A two-dimensional donor in a disc with a magnetic field: local-energy bounds

In effective atomic units, H = ½(−i∇ + A)² − 1/r acts in the 2D continuum region r < 10, with ψ = 0 at r = 10. The vector potential A_φ = 0.05r describes a uniform field B = 0.1. States go as e^(imφ). Bound E, the lowest level with m = −2, from both sides. Levels are counted within that sector.

Bounds, including intermediate ones, are rounded outwards (lower ones down, upper ones up). Gaps and shortfalls come from the printed numbers.

Here ½(m/r + A_φ)² = 2/r² − 0.1 + 0.00125r². The terms −0.1 + 0.00125r² are at least −0.1. Removing the wall at r = 10 lowers every level, to the Coulomb level n = 2 + 1/2 = 5/2, so E ≥ −1²/(2·2.5²) − 0.1 = −0.1800. A share 0.78 of the kinetic energy holds −1/r above its level n = 5/2, −0.08/0.78. The other 0.22 sees the empty cavity, whose lowest level exceeds 0.1318, so E ≥ 0.22·0.1318 − 0.08/0.78 − 0.1 ≥ −0.1736. The tangent 1/r ≤ (15/8)/r² + 2/15 turns the empty cavity's Bessel order 2 into 1/2. That function's first positive zero exceeds 3.141, so E ≥ 3.141²/200 − 2/15 − 0.1 ≥ −0.1841.

Put r = 10x and write the radial function as r² f(x). On 0 < x < 1,
  Hf = [−x f″ − 5f′ − (20 + 20x − 25x³)f]/(200x).
The boundary condition is f(1) = 0. If f > 0 inside, E lies between the extremes of the local energy e = Hf/f (Barta). For e to stay finite, f needs f′(0) = −4f(0) (the cusp) and f″(1) = −5f′(1).

For f = a₀ + a₁x + a₂x² + a₃x³ that means 4a₀ + a₁ = 0, a₀ + a₁ + a₂ + a₃ = 0 and 5a₁ + 12a₂ + 21a₃ = 0, so f = 9 − 36x + 43x² − 16x³ = (1 − x)(9 − 27x + 16x²). It has a zero between 0 and 1/2, since f(1/2) = −1/4, and gives no bound.

Degree 5 allows:
  f = (1 − x)(57 − 171x + 211x² − 124x³ + 29x⁴) = 57 − 228x + 382x² − 335x³ + 153x⁴ − 29x⁵,
  f′ = −228 + 764x − 1005x² + 612x³ − 145x⁴,
  f″ = 764 − 2010x + 1836x² − 580x³,
  200x·Hf = −1164x + 3955x² − 4411x³ − 755x⁴ + 7070x⁵ − 7795x⁶ + 3825x⁷ − 725x⁸,
  e = (−1164 + 2791x − 1620x² − 2375x³ + 4695x⁴ − 3100x⁵ + 725x⁶)/(11400 − 34200x + 42200x² − 24800x³ + 5800x⁴).
Expand both polynomials in x^j(1 − x)^(6 − j):
j | numerator | denominator | ratio
0 | −1164 | 11400 | −0.1021
1 | −4193 | 34200 | −0.1226
2 | −5125 | 42200 | −0.1214
3 | −4225 | 30000 | −0.1408
4 | −1700 | 13600 | −0.1250
5 | −344 | 3400 | −0.1012
6 | −48 | 400 | −0.1200
The denominators are positive, so f has no other zero and e is a weighted mean of the ratios. Rows 3 and 5, rounded outwards, prove −0.1409 ≤ E ≤ −0.1011. Subdivision sharpens that to −0.1257 ≤ E ≤ −0.1021, with e least near x = 0.60.

Degree 6 does better:
  f = (1 − x)(54 − 162x + 212x² − 151x³ + 59x⁴ − 10x⁵) = 54 − 216x + 374x² − 363x³ + 210x⁴ − 69x⁵ + 10x⁶,
  f′ = −216 + 748x − 1089x² + 840x³ − 345x⁴ + 60x⁵,
  f″ = 748 − 2178x + 2520x² − 1380x³ + 300x⁴,
  200x·Hf = −1248x + 4463x² − 5590x³ + 765x⁴ + 5930x⁵ − 7895x⁶ + 5050x⁷ − 1725x⁸ + 250x⁹,
  e = (−1248 + 3215x − 2375x² − 1610x³ + 4320x⁴ − 3575x⁵ + 1475x⁶ − 250x⁷)/(10800 − 32400x + 42400x² − 30200x³ + 11800x⁴ − 2000x⁵).
Expand both polynomials in x^j(1 − x)^(7 − j):
j | numerator | denominator | ratio
0 | −1248 | 10800 | −0.1156
1 | −5521 | 43200 | −0.1278
2 | −9293 | 74800 | −0.1242
3 | −8940 | 73800 | −0.1211
4 | −5250 | 45000 | −0.1167
5 | −2008 | 17000 | −0.1181
6 | −476 | 3800 | −0.1253
7 | −48 | 400 | −0.1200
Rows 1 and 0, rounded outwards, prove −0.1279 ≤ E ≤ −0.1155. Subdivision sharpens that to −0.1232 ≤ E ≤ −0.1155, with e least near x = 0.33.

The next level in the sector is Δ ≈ 0.194 higher. Polynomials fitted to flatten e about a numerical solution's energy, checked exactly, give:
degree | lower | upper | gap/Δ | seconds
5 | −0.132 | −0.105 | 0.14 | 0.006
7 | −0.1228 | −0.1207 | 0.011 | 0.01
9 | −0.121837 | −0.121797 | 2.1e-4 | 0.01
11 | −0.12181767 | −0.12181681 | 4.4e-6 | 0.02
14 | −0.1218172439 | −0.1218172422 | 8.8e-9 | 0.03

At E ≈ −0.12182 the eigenfunction's series begins 1 − 4x + 7.03x² − 7.53x³ + 6.44x⁴ − 5.82x⁵, and f/54 begins 1 − 4x + 6.93x² − 6.72x³ + 3.89x⁴ − 1.28x⁵. The printed f of degree 6 has ⟨r⟩ ≈ 4.935, against 4.920 for the eigenfunction (both uncertified). Its bounds are 0.040 Δ apart, while its mean energy is only 2.5e-5 Δ above E (from unrounded values). The comparison bounds fall short of the best upper bound by 0.30 Δ (free atom), 0.27 Δ (shared kinetic energy) and 0.32 Δ (inverse-square tangent).

Local-energy bounds on the lowest level at five values of m:
m | lower | upper
1 | −0.15911 | −0.15910
0 | −1.99954 | −1.99953
−1 | −0.25911 | −0.25910
−2 | −0.12182 | −0.12181
−3 | −0.06023 | −0.06022
So E lies above the lowest levels of m = 1, 0 and −1, and below every level of m = −3.